O(4) quantum rotors on the square lattice with diagonals

Each site of the infinite square lattice with diagonals (both diagonals of every square are bonds) has a unit vector n with 4 components, whose squared angular momentum L² has levels l(l + 2). A site has 4 side bonds and 4 diagonal bonds.
H = ½ Σ L_i² − (1/3) Σ_side n_i·n_j − (1/3) Σ_diagonal n_i·n_j.
Bound the ground-state energy per site, e.

Bounds are rounded outwards (lower ones down, upper ones up). Gaps come from the printed bounds.

Write the coupling as −(4/3)n·γn, where the matrix γ has 1/8 on side bonds and 1/8 on diagonal bonds. Then −1 ≤ γ ≤ 1, and dropping L² gives e ≥ −4/3. Next give each bond the share |γ_ij| of its ends' kinetic energy. Its ground state is rotation invariant, and there it is |γ_ij| times the pendulum L² − (8/3) cos θ, with cos θ = n_i·n_j, which is tridiagonal on the zonal harmonics C_l, since cos θ C_l = ((l + 2)C_(l+1) + l C_(l−1))/(2l + 2). Its off-diagonal entries are negative, so putting any positive numbers in place of the C_l bounds it by the least ratio of a row's value to its C_l. Successive ratios C_l/C_(l−1) = 0.201, 0.106, 0.0721, 1, 1, … give at least −0.5365. The shares add up to ½ per site, so e ≥ −0.269.

Completing a square gives L_i² ≥ div F_i − F_i² for any tangent field F_i. For a matrix B = b(γ), let F_i be the part of (Bn)_i tangent to the sphere, and s = n_i·(Bn)_i. Then L_i² ≥ 3(B_ii − s) + s² − (Bn)_i², and s² − 3s ≥ −9/4. What is left of H is a quadratic form in unit vectors, which its extreme eigenvalue bounds, so
e ≥ (3/2) tr b − 9/8 − ½ max(b² + (8/3)γ),
with the trace taken per site and the maximum over −1 ≤ γ ≤ 1. Closed walks, with steps u = 1/8 and v = 1/8, give tr γ² = 4u² + 4v² = 1/8, tr γ³ = 24u²v = 3/64, tr γ⁴ = 36u⁴ + 144u²v² + 36v⁴ = 27/512, tr γ⁵ = 480u⁴v + 720u²v³ = 75/2048 and tr γ⁶ = 400u⁶ + 4440u⁴v² + 3600u²v⁴ + 400v⁶ ≈ 0.0337, while tr γ = 0.
b = 1.804 − 0.739γ has tr b = 1.804 and b² + (8/3)γ = 3.254416 + (133/375000)γ + 0.546121γ² ≤ 3.8009, so e ≥ −0.320.
b = 1.739 − 0.809γ − 0.324γ² has tr b = 1.6985 and b² + (8/3)γ = 3.024121 − (220553/1500000)γ − 0.472391γ² + 0.524232γ³ + 0.104976γ⁴ ≤ 3.0342, so e ≥ −0.095.
b = 1.723 − 0.782γ − 0.261γ² − 0.13γ³ has tr b ≈ 1.68428 and b² + (8/3)γ = 2.968729 − (21079/750000)γ − 0.287882γ² − 0.039776γ³ + 0.271441γ⁴ + 0.06786γ⁵ + 0.0169γ⁶ ≤ 2.9695, so e ≥ −0.084.
The spherical model's b = √(8/3 + 0.113 − (8/3)γ) has tr b ≥ 1.6314 by Gauss quadrature, so e ≥ −0.068.

From above, independent rotors with |ψ|² = exp(κ cos θ) have ⟨cos θ⟩ = m(κ) = I₂(κ)/I₁(κ) and energy (3/8)κm − (4/3)m². No κ that was tried goes below 0. Let h = (8/3)γn. The Jastrow state |ψ|² = exp(½β Σ n·h) has, by parts, the energy ((3/8)β − ½)⟨n·h⟩. Take β = 0.61. Given the neighbours, n·h has the mean |h|m(β|h|). As m(x)/x falls, |h| ≤ 8/3, and ⟨h²⟩ ≥ 8/9 by Griffiths' inequality, ⟨n·h⟩ ≥ (1/3)m(122/75) ≥ 0.1227, and e ≤ −0.033. Let |ψ|² be the distribution of the directions of Gaussian vectors, each component with covariance R = (8/3 + 1 − (8/3)γ)^(−1/2). Their correlation ρ ≥ 0.0689 and 0.0620 across bonds gives ⟨n_i·n_j⟩ = (9π/32)ρ ₂F₁(½, ½; 3; ρ²) ≥ 0.0609 and 0.0547. The kinetic energy is ⅛ of the Fisher information under rotations, which forgetting the lengths can't raise. So it is at most (3/2)(R_ii (R⁻¹)_ii − 1) ≤ 0.0425, and e ≤ 0.0425 − 2/3 × 0.0609 − 2/3 × 0.0547 ≤ −0.034.

The table collects the lower bounds, by the degree of b. Gaps to −0.034 are relative to the best trial state's |e|, 0.034.
method | e ≥ | gap | seconds
single bonds | −0.269 | 691% | –
degree 1 | −0.320 | 841% | 0.005
degree 2 | −0.095 | 179% | 0.01
degree 3 | −0.084 | 147% | 0.01
degree 5 | −0.071 | 109% | 0.02
degree 8 | −0.069 | 103% | 0.07
square root | −0.068 | 100% | 0.2
So −0.068 ≤ e ≤ −0.034. Second-order perturbation theory gives −(2 × 1/9 + 2 × 1/9)/12 ≈ −0.037, which isn't excluded. Spin waves give −4/3 + 3/2 × 1.593 ≈ 1.06, above a trial state.

With the coupling scaled, and the better lower bound's gap relative to the size of the upper bound:
factor | e ≥ (bonds) | e ≥ (square root) | e ≤ | state | gap
1/8 | −0.004636 | −0.000799 | −0.000577 | Jastrow | 38%
1/4 | −0.01840 | −0.00328 | −0.00229 | Jastrow | 43%
1/2 | −0.0720 | −0.0141 | −0.0089 | Jastrow | 58%
2 | −0.889 | −0.414 | −0.221 | product | 87%
4 | −2.538 | −1.681 | −1.413 | product | 19%
16 | −15.08 | −12.91 | −12.48 | product | 3.4%